The fourth gap of the optical superlattice cos 2x + cos 4x + 4 cos 10x

An atom on the infinite line has H = −d²/dx² + V with V = cos 2x + cos 4x + 4 cos 10x, of period π, in recoil units. Bound the gap between bands 4 and 5.

Bounds are rounded outwards (lower ones down, upper ones up). Percentages, and bounds on the gap for this V, come from the printed numbers.

V is even, so by Floquet theory gap n lies between the levels aₙ and bₙ that grow out of cos nx and sin nx. Here they are a₄ and b₄, of period π. Subdividing the period proves V ≥ v = −5.12, against −6 from the amplitudes alone.

a₄ is the third level among 1, cos 2x, cos 4x, …, where
V × 1 = cos 2x + cos 4x + 4 cos 10x
V cos 2x = 0.5 + 0.5 cos 2x + 0.5 cos 4x + 0.5 cos 6x + 2 cos 8x + 2 cos 12x
V cos 4x = 0.5 + 0.5 cos 2x + 2.5 cos 6x + 0.5 cos 8x + 2 cos 14x
V cos 6x = 0.5 cos 2x + 2.5 cos 4x + 0.5 cos 8x + 0.5 cos 10x + 2 cos 16x
V cos 8x = 2 cos 2x + 0.5 cos 4x + 0.5 cos 6x + 0.5 cos 10x + 0.5 cos 12x + 2 cos 18x
Twice the mean of f(H − E)g, for f and g up to cos 8x, is the matrix

  [−2E, 1, 1, 0, 0]
  [1, 4.5 − E, 0.5, 0.5, 2]
  [1, 0.5, 16 − E, 2.5, 0.5]
  [0, 0.5, 2.5, 36 − E, 0.5]
  [0, 2, 0.5, 0.5, 64 − E]

At E = 15.738 its pivots in Gaussian elimination (exact in sign) are −31.5, −11.2, 0.319, 0.318 and −5.72. As three are negative, min–max gives a₄ < 15.738. On the omitted waves H − E ≥ q² + v − E, where q ≥ 10 is the wave number. So the Schur complement is at least the matrix minus Σ uuᵀ/(q² + v − E), with u each wave's column of couplings. For the lower bound take E = 15.714:

omitted | u | denominator
cos 10x | (4, 0, 0, 0.5, 0.5) | 100 − 5.12 − 15.714 = 79.166
cos 12x | (0, 2, 0, 0, 0.5) | 144 − 5.12 − 15.714 = 123.166
cos 14x | (0, 0, 2, 0, 0) | 196 − 5.12 − 15.714 = 175.166
cos 16x | (0, 0, 0, 2, 0) | 256 − 5.12 − 15.714 = 235.166
cos 18x | (0, 0, 0, 0, 2) | 324 − 5.12 − 15.714 = 303.166

The entries that change are
(1, 1): −31.428 − 16/79.166 ≈ −31.630107
(1, 4): 0 − 2/79.166 ≈ −0.025263
(1, 5): 0 − 2/79.166 ≈ −0.025263
(2, 2): −11.214 − 4/123.166 ≈ −11.246476
(2, 5): 2 − 1/123.166 ≈ 1.991881
(3, 3): 0.286 − 4/175.166 ≈ 0.263165
(4, 4): 20.286 − 0.25/79.166 − 4/235.166 ≈ 20.265833
(4, 5): 0.5 − 0.25/79.166 ≈ 0.496842
(5, 5): 48.286 − 0.25/79.166 − 0.25/123.166 − 4/303.166 ≈ 48.267618

The pivots become −31.6, −11.2, 0.320, 0.397 and 5.26. As only two are negative, a₄ ≥ 15.714.

b₄ is the second level among sin 2x, sin 4x, sin 6x, …, where
V sin 2x = −0.5 sin 2x + 0.5 sin 4x + 0.5 sin 6x − 2 sin 8x + 2 sin 12x
V sin 4x = 0.5 sin 2x − 1.5 sin 6x + 0.5 sin 8x + 2 sin 14x
V sin 6x = 0.5 sin 2x − 1.5 sin 4x + 0.5 sin 8x + 0.5 sin 10x + 2 sin 16x
V sin 8x = −2 sin 2x + 0.5 sin 4x + 0.5 sin 6x + 0.5 sin 10x + 0.5 sin 12x + 2 sin 18x
V sin 10x = 0.5 sin 6x + 0.5 sin 8x + 0.5 sin 12x + 0.5 sin 14x + 2 sin 20x
Up to sin 10x the matrix is

  [3.5 − E, 0.5, 0.5, −2, 0]
  [0.5, 16 − E, −1.5, 0.5, 0]
  [0.5, −1.5, 36 − E, 0.5, 0.5]
  [−2, 0.5, 0.5, 64 − E, 0.5]
  [0, 0, 0.5, 0.5, 100 − E]

At E = 15.908 its pivots are −12.4, 0.112, 0.585, −13.8 and 85.2. As two are negative, b₄ < 15.908. For the lower bound take E = 15.884:

omitted | u | denominator
sin 12x | (2, 0, 0, 0.5, 0.5) | 144 − 5.12 − 15.884 = 122.996
sin 14x | (0, 2, 0, 0, 0.5) | 196 − 5.12 − 15.884 = 174.996
sin 16x | (0, 0, 2, 0, 0) | 256 − 5.12 − 15.884 = 234.996
sin 18x | (0, 0, 0, 2, 0) | 324 − 5.12 − 15.884 = 302.996
sin 20x | (0, 0, 0, 0, 2) | 400 − 5.12 − 15.884 = 378.996

The entries that change are
(1, 1): −12.384 − 4/122.996 ≈ −12.416521
(1, 4): −2 − 1/122.996 ≈ −2.008130
(1, 5): 0 − 1/122.996 ≈ −0.008130
(2, 2): 0.116 − 4/174.996 ≈ 0.093142
(2, 5): 0 − 1/174.996 ≈ −0.005714
(3, 3): 20.116 − 4/234.996 ≈ 20.098978
(4, 4): 48.116 − 0.25/122.996 − 4/302.996 ≈ 48.100766
(4, 5): 0.5 − 0.25/122.996 ≈ 0.497967
(5, 5): 84.116 − 0.25/122.996 − 0.25/174.996 − 4/378.996 ≈ 84.101985

The pivots become −12.4, 0.113, 0.786, 2.66 and 81.3. As only one is negative, b₄ ≥ 15.884.

So 0.146 ≤ b₄ − a₄ ≤ 0.194. With other numbers of waves in each sector:

waves | a₄ | b₄ | uncertainty/gap | time
3 | [15.61, 16.06] | [15.883, 15.912] | 282% | 2 ms
4 | [15.714, 15.743] | [15.884, 15.908] | 31% | 2 ms
5 | [15.714, 15.738] | [15.884, 15.908] | 28% | 2 ms
6 | [15.714, 15.738] | [15.884, 15.908] | 28% | 2 ms
7 | [15.714, 15.738] | [15.884892, 15.884981] | 14% | 2 ms
8 | [15.71530, 15.71558] | [15.8848946, 15.8848975] | 0.17% | 2 ms
9 | [15.7153110, 15.7153142] | [15.88489464, 15.88489554] | 0.0024% | 2 ms
10 | [15.71531107, 15.71531196] | [15.88489464, 15.88489554] | 0.0011% | 2 ms
11 | [15.71531107, 15.71531196] | [15.88489464, 15.88489553] | 0.0010% | 2 ms
12 | [15.71531107, 15.71531196] | [15.88489465, 15.88489466] | 0.00053% | 2 ms

The gap therefore lies in [0.16958269, 0.16958359].

Perturbatively, a₄ − b₄ is about twice the amplitude for scattering from wave number −4 to 4. Keeping only forward steps:
−4 → −2 → 0 → 2 → 4: 0.5×0.5×0.5×0.5/(12×16×12) ≈ 2.71×10⁻⁵
−4 → −2 → 0 → 4: 0.5×0.5×0.5/(12×16) ≈ 0.000651
−4 → −2 → 2 → 4: 0.5×0.5×0.5/(12×12) ≈ 0.000868
−4 → 0 → 2 → 4: 0.5×0.5×0.5/(16×12) ≈ 0.000651
−4 → 0 → 4: 0.5×0.5/16 ≈ 0.0156
Twice their sum is about 0.0356, with the wrong sign.

Changing one amplitude:

amplitude of cos 10x | a₄ − b₄
−4 | [0.240, 0.241]
0 | [0.0355, 0.0356]
2 | [−0.0686, −0.0685]
4 | [−0.170, −0.169]
8 | [−0.354, −0.353]
12 | [−0.505, −0.504]

The change of sign proves that gap 4 closes for some amplitude between 0 and 2.